Diffusion coefficient of an exclusion process whose hops depend on four neighbours

Each site of an infinite chain is empty (0) or holds a particle (1). Strings of adjacent sites change at these rates:
001000 ⇌ 000100: 1 both ways
001001 ⇌ 000101: 1 both ways
001010 ⇌ 000110: 3 both ways
001011 ⇌ 000111: 2 both ways
011000 ⇌ 010100: 3 both ways
011001 ⇌ 010101: 3 both ways
011010 ⇌ 010110: 1 both ways
011011 ⇌ 010111: 3 both ways
101000 ⇌ 100100: 1 both ways
101001 ⇌ 100101: 1 both ways
101010 ⇌ 100110: 3 both ways
101011 ⇌ 100111: 2 both ways
111000 ⇌ 110100: 2 both ways
111001 ⇌ 110101: 2 both ways
111010 ⇌ 110110: 3 both ways
111011 ⇌ 110111: 1 both ways
In equilibrium the sites are independent, and 0, 1 have probabilities 2/3, 1/3. Particles are conserved, so there is no gap: if nothing else is conserved, hydrodynamics predicts that a wave of small wave number k relaxes at the rate Dk². Bound the Green–Kubo coefficient D.

Bounds are rounded outwards (lower ones down, upper ones up). Percentages come from the printed bounds, and the one after “at least” is rounded down.

The density is 1/3, and the particle number's variance per site is χ = 2/9. By the Varadhan–Spohn formula, Dχ is the infimum of ΣPc(d + δG)². The sum is over the forward moves, of probability P, rate c and particle displacement d, and δG is the change in any weighted count G of local patterns. G = 0 gives Dχ ≤ (32/729) + (16/729) + (16/729)(3) + (8/729)(2) + (16/729)(3) + (8/729)(3) + (8/729) + (4/729)(3) + (16/729) + (8/729) + (8/729)(3) + (4/729)(2) + (8/729)(2) + (4/729)(2) + (4/729)(3) + (2/729) = 298/729, so D ≤ 149/81.

Upper bounds. Let N count a pattern, with * for any site. Scaling one count optimally removes b²/A, where b = ΣPc·d·δG and A = ΣPc·δG². For G = N(1*11) − N(11*1), the flux Pc splits by (d, δG) as (1, −1): 256/2187, (1, 0): 1474/6561, (1, 1): 400/6561, (1, 2): 40/6561. The distinct gains from a pattern of up to 5 sites that contains no 0, alone or less its mirror image:
G | b | A | D ≤
N(1*11) | −16/729 | 712/6561 | 1.820
N(1**11) | 40/6561 | 0.1752 | 1.839
N(1*111) | −8/6561 | 904/19683 | 1.840
N(1*11) − N(11*1) | −32/729 | 1328/6561 | 1.797
N(1**11) − N(11**1) | 80/6561 | 0.1688 | 1.836
N(1*111) − N(111*1) | −16/6561 | 0.06937 | 1.840
Together, N(1*11) − N(11*1) and N(1*111) − N(111*1) have A = [[11952,3264], [3264,4096]]/59049 and b = (−32/729, −16/6561). The weights −A⁻¹b = (0.265, −0.176) remove b·A⁻¹b, and give D ≤ 1.790.

Lower bounds. Take other reversible rates a, of either sign, on the same moves, such that forward minus backward rates in a window equal h(window less its last site) − h(window less its first). Then ΣPa·δG = 0 for every G, and Cauchy–Schwarz gives Dχ ≥ (ΣPad)²/Σ(Pa²/c).
With each rule padded to 6 sites, take a = 4 for 001000→000100, 5 for 001001→000101, 9 for 001010→000110, 6 for 001011→000111, 9 for 011000→010100, 10 for 011001→010101, 10 for 011010→010110, 7 for 011011→010111, 5 for 101000→100100, 6 for 101001→100101, 10 for 101010→100110, 7 for 101011→100111, 6 for 111000→110100, 7 for 111001→110101, 7 for 111010→110110, 4 for 111011→110111. Then h = 4[**1**] + [**1*1] + 5[**11*] − 4[**111] − [*1**1] − 4[*1*1*] + 4[*1*11] + 5[*11**] − 4[*111*] − [1**1*] + [1*1**] + 4[11*1*] − 4[111**], where brackets test a pattern. So Dχ ≥ (40/27)²/(4444/729), and D ≥ 1.620.

Optimizing over all patterns, or all such rates, within a window:
sites | independent choices of a | D ≥ | D ≤ | seconds
2 | – | – | 1.840 | <0.01
3 | – | – | 1.840 | <0.01
4 | – | – | 1.797 | <0.01
5 | – | – | 1.789 | 0.01
6 | 4 | 1.620 | 1.772 | 0.03
7 | – | – | 1.769 | 0.2
8 | 10 | 1.719 | 1.769 | 0.7
10 | 32 | 1.753 | – | 1

So 1.753 ≤ D ≤ 1.769, a width of 0.90% of the upper bound. The uncorrelated estimate G = 0 is too high by at least 3.9%. With the same rates at other densities (a on 8 sites, G on 7):
density | bound from G = 0 | D ≥ | D ≤
1/19 | 1.195 | 1.189 | 1.190
1/7 | 1.465 | 1.431 | 1.438
3/5 | 2.018 | 1.801 | 1.935
9/11 | 1.750 | 1.594 | 1.703